Temple's bound for an excited level of He₂H₂⁵⁺ as a piece of the diamond lattice

Nuclei 1–4, of charges 2, 1, 1, 2, are fixed at (0,1,0), (1,0,1), (2,1,2) and (3,2,1), in units of 1.5/√3. An electron in ℝ³, at distances r₁, …, r₄ from them, has H = −½Δ − 2/r₁ − 1/r₂ − 1/r₃ − 2/r₄ in atomic units. We enclose the lowest level E that transforms like x under C₂, about the centroid, from a trial function's mean ⟨H⟩ and variance σ².

Bounds are rounded outwards (lower ones down, upper ones up), and gaps come from the printed numbers. Each basis's ⟨H⟩ and Eckart's numerator are rounded up, and ρ and Eckart's denominator down.

The point group C₂ makes the sites within {1,4} and {2,3} equivalent. The distances, which the sums use unrounded, are
site | to 1 | to 2 | to 3 | to 4 | others' charge/distance, summed
1 | 0 | 1.5 | 2.45 | 2.87 | 1.77
2 | 1.5 | 0 | 1.5 | 2.45 | 2.82

All trial functions below have E's symmetry. If ρ is at most the next level of that symmetry, then ⟨(H−E)(H−ρ)⟩ ≥ 0, so E ≥ ⟨H⟩ − σ²/(ρ − ⟨H⟩) once ⟨H⟩ < ρ. Birman–Schwinger with N Sturmian shells on each of the 4 sites and a bounded tail certifies these floors under the first three such levels:
N | lowest | second | third | time
2 | −5.58 | −3.55 | −2.82 | 40 ms
4 | −4.18 | −2.51 | −2.20 | 40 ms
6 | −3.90 | −2.39 | −2.12 | 0.1 s
8 | −3.83 | −2.37 | −2.10 | 0.5 s
12 | −3.785 | −2.353 | −2.081 | 6.6 s
So take ρ = −2.36.

As a first trial function u, add up
2e^(−0.4rᵢ²) + 10e^(−2rᵢ²) + 7e^(−12rᵢ²) for i = 1, and its negative for i = 4;
e^(−0.4rᵢ²) + 2e^(−2rᵢ²) for i = 2, and its negative for i = 3.
With T = −½Δ and V = T − H, normalized u has ⟨T⟩ = 2.14, ⟨V⟩ = 5.83, ‖Tu‖² = 15.03, 2⟨Tu,Vu⟩ = 45.93 and ⟨V²⟩ = 48.56. So ⟨H⟩ is in [−3.70, −3.69] and σ² = ‖Hu‖² − ⟨H⟩² ≈ 15.03 − 45.93 + 48.56 − 13.65, from unrounded integrals, is at most 4.03, which gives E ≥ −3.70 − 4.03/1.33 ≥ −6.74.

Now give each site Gaussians with exponents 0.04×2.5ʲ, j = 0–32 for s, 0–16 for p, 0–7 for d and 2–5 for f, and keep their combinations of that symmetry; the interval integrals take 12 s. Temple uses the Ritz vector, and Lehmann's bound is Temple's maximized over the basis, which grows in j or in angular momentum, whichever gives the smaller σ². The split is the percentage of σ² within 0.06 of a site, from 0.06 to 0.6, and beyond 0.6 (uncertified).
basis | size | ⟨H⟩ | σ² ≤ | split | Temple | Lehmann | its gap/(−E)
s, j≤4 | 10 | −3.559 | 4.49 | 39/52/9 | −7.31 | −5.82 | 60%
s, j≤7 | 16 | −3.734 | 3.11 | 86/12/2 | −6.00 | −5.01 | 34%
s, j≤11 | 24 | −3.739 | 0.684 | 88/4/8 | −4.24 | −4.16 | 11%
s, j≤16 | 34 | −3.7395 | 0.146 | 43/18/39 | −3.846 | −3.837 | 2.6%
sp, j≤16 | 136 | −3.7630 | 0.0672 | 91/3/6 | −3.811 | −3.807 | 1.2%
sp, j≤21 | 146 | −3.76301 | 0.0126 | 53/14/33 | −3.7720 | −3.7709 | 0.21%
spd, j≤21 | 226 | −3.76364 | 0.00658 | 95/1/4 | −3.7684 | −3.7682 | 0.12%
spd, j≤26 | 236 | −3.763644 | 0.000956 | 67/8/25 | −3.76433 | −3.76429 | 0.017%
spd, j≤32 | 248 | −3.763644 | 0.000370 | 15/21/64 | −3.76391 | −3.76387 | 0.0060%
spdf, j≤32 | 304 | −3.7636620 | 0.000102 | 42/16/42 | −3.763735 | −3.763729 | 0.0018%
In the last row Temple's bound is 0.000102/1.40 ≈ 7.3×10⁻⁵ under ⟨H⟩, and beats the Sturmian floor −3.785.

Raising the top exponent from 9.1×10⁶ to 8.9×10⁸ divides σ² by 6.9 and lifts Temple's bound by 0.0041, while the unrounded ⟨H⟩ moves by less than 10⁻⁹. A missing cusp costs variance in proportion to (charge × ψ)² at the site. The best ψ has |ψ| = 1.1 at {1,4} and |ψ| = 0.17 at {2,3}, which, counting every site, predicts shares of 99% and 1%; within 0.06 of the sites, the row spd, j≤21 has 99% and 1%. In the row s, j≤7, Lehmann's vector cuts Temple's error, measured from −3.7636620, 1.8-fold although only 68% of it is the wanted state; 19% is the last row's second Ritz state, at −2.35.

Leaving out some of the 304 functions moves the two unrounded bounds as follows:
left out | ⟨H⟩ rises by | Lehmann falls by
j>11 | 2.3×10⁻⁵ | 0.23
exponents up to 0.1 | 6.0×10⁻⁸ | 3.9×10⁻⁷
p | 0.0019 | 0.0088
d | 0.00045 | 0.0024
f | 1.8×10⁻⁵ | 0.00014
those on {1,4} | 0.40 | 0.67
those on {2,3} | 0.0045 | 0.0070

With ρ = −3.55 from N = 2, Temple's last gap would be 0.00048 in place of 7.3×10⁻⁵. Lehmann's method with two levels under ρ = −2.09 gives E ≥ −3.763719. Its floor for the second level of this symmetry, with the second Ritz value, puts that level in [−2.34956, −2.34864], which is [1.41410, 1.41508] above E. By Eckart's inequality, at most (⟨H⟩ − E)/(ρ − E) ≤ 5.7×10⁻⁵/1.40 ≤ 4.1×10⁻⁵ of the last Ritz vector's squared norm lies outside the true state. Altogether −3.763719 ≤ E ≤ −3.763662.